Quantum bond vibrations in a C₁₈H₁₂²⁺ skeleton with one four-membered ring, two six-membered rings and one eight-membered ring

In a Su–Schrieffer–Heeger model without Coulomb terms, 16 π electrons in all, each of spin ½, move on 18 carbon atoms, bonded along 1–2–3–4–5–6–7–8–9–10–1, 4–9, 5–16–15–14–13–12–11–6, 11–18–17–12. The one-electron matrix h has −t on each of the 21 bonds, and each t is the coordinate of its own untruncated oscillator, with the potential (t − 1)²/κ and the quantum ω. In units of an unstrained bond's hopping, κ = 0.5 and ω = 0.1. Enclose the ground energy E, counted from the free oscillators' zero-point energy.

Bounds are rounded outwards (lower ones down, upper ones up), and both terms of a bond's energy are rounded so as to lower it. The tables' gaps come from the printed numbers.

At t = 1, det(x + h) = x¹⁸ − 21x¹⁶ + 178x¹⁴ − 790x¹² + 1993x¹⁰ − 2898x⁸ + 2345x⁶ − 957x⁴ + 154x² − 4. The occupied Hückel levels are −2.498, −2.214, −1.737, −1.655, −1.371, −1.052, −0.883, −0.554, which before rounding give −23.927. A Lewis structure that doubles 1–10, 2–3, 4–9, 5–6, 7–8, 11–18, 12–17, 13–14, at t = 1.5, gives E ≤ −8·2.5 = −20.

At any geometry the electrons' energy is at least −tr|X| − 2μ, with X = h − μ, and tr|X| ≤ tr(A + XA⁻¹X)/2 for every matrix A > 0. That is quadratic in the t's, so H lies above a set of softened harmonic oscillators. For μ = 0 and a diagonal A, each atom adds −A/2. A bond gains −ct², with c the mean of 1/A on its two atoms, and its ground energy is −c/(1 − κc) + (ω/2)(√(1 − κc) − 1).
A = 2, as in McClelland's bound, gives E ≥ −18·1 − 21(0.6667 + 0.0067) = −32.1414. Better, take A = 1.9 on the twelve atoms with two bonds and 2.3 on the six atoms with three bonds:
eight bonds of type 2–2: c = 10/19, 1 − κc = 14/19, energy −0.7143 − 0.0071
eight bonds of type 2–3: c = 210/437, 1 − κc = 332/437, energy −0.6326 − 0.0065
five bonds of type 3–3: c = 10/23, 1 − κc = 18/23, energy −0.5556 − 0.0058
So E ≥ −(12·1.9 + 6·2.3)/2 − 8·0.7214 − 8·0.6391 − 5·0.5614 = −31.991.

From above, relaxing the bonds to t = 1 + κp, with p the bond order, moves the levels to −3.16, −2.81, −2.25, −2.17, −1.79, −1.35, −1.20, −0.80, at an elastic cost of 3.559. From the unrounded levels, that determinant gives E ≤ −27.469, and mixing in states with one phonon and one electron–hole pair gives E ≤ −27.530 (40 ms). The unrounded levels' HOMO–LUMO gap goes from 0.376 to 0.646. The tables give upper minus lower bound relative to the upper bound's gain over Hückel, here 3.603. The choice A = |X|, with μ at the Fermi level, makes the inequality exact at one geometry. At the relaxed one its diagonal is 1.77, 1.76, 1.72, 2.02, 1.96, 2.01, 1.72, 1.70, 2.05, 1.71, 1.80, 1.86, 1.71, 1.68, 1.72, 1.66, 1.55, 1.58. The first two rows are worked above, and each later bound is a separate certificate with a full matrix A.
A | E ≥ | gap
a number | −32.1414 | 128%
by number of bonds | −31.991 | 124%
|X| with every t ≈ 1.28 | no bound: the oscillators are unstable | undefined
|X| at the relaxed geometry | −27.763 | 6.5%
optimized (40 ms) | −27.748 | 6.1%

At the relaxed geometry the comparison potential touches the true one and is convex, so for classical nuclei that geometry is the global minimum (to 10⁻⁶ in energy). The optimized A leaves frequencies of 0.42 to 0.88 times ω. Against the determinant it loses 0.279, 4.1% of that in the potential's minimum and 95.9% in zero-point energy, while the phonon admixture gains 0.061. Uncertified:
bonds | Hückel p | relaxed t | mean t in the lower bound
1–2 | 0.61 | 1.29 | 1.30
1–10 | 0.71 | 1.36 | 1.36
2–3 | 0.71 | 1.36 | 1.35
3–4, 9–10, 14–15 | 0.57 | 1.28 | 1.28
4–5 | 0.51 | 1.25 | 1.25
4–9 | 0.51 | 1.26 | 1.26
5–6 | 0.53 | 1.26 | 1.25
5–16 | 0.49 | 1.24 | 1.25
6–7 | 0.55 | 1.26 | 1.27
6–11 | 0.50 | 1.26 | 1.26
7–8 | 0.72 | 1.37 | 1.37
8–9 | 0.54 | 1.26 | 1.26
11–12 | 0.45 | 1.22 | 1.21
11–18 | 0.40 | 1.18 | 1.19
12–13 | 0.62 | 1.32 | 1.31
12–17 | 0.35 | 1.15 | 1.17
13–14 | 0.65 | 1.32 | 1.32
15–16 | 0.70 | 1.36 | 1.35
17–18 | 0.73 | 1.39 | 1.37

one change | range of relaxed t | E ≥, relaxed A | E ≥, optimized A | E ≤ | gap
ω = 0.03 | as above | −27.558 | −27.556 | −27.488 | 1.9%
ω = 0.3 | as above | −28.349 | −28.252 | −27.631 | 17%
ω = 0.5 | as above | −28.935 | −28.712 | −27.713 | 26%
ω = 1 | as above | −30.400 | −29.756 | −27.871 | 48%
κ = 0.1 | 1.03 to 1.07 | −24.700 | −24.699 | −24.648 | 7.1%
κ = 0.2 | 1.07 to 1.15 | −25.468 | −25.465 | −25.368 | 6.7%
κ = 0.3 | 1.10 to 1.23 | −26.234 | −26.228 | −26.089 | 6.4%
κ = 1.2 | 1.29 to 2.03 | unstable | −33.103 | −32.594 | 5.9%
κ = 1.5 | 1.33 to 2.32 | unstable | −35.436 | −34.777 | 6.1%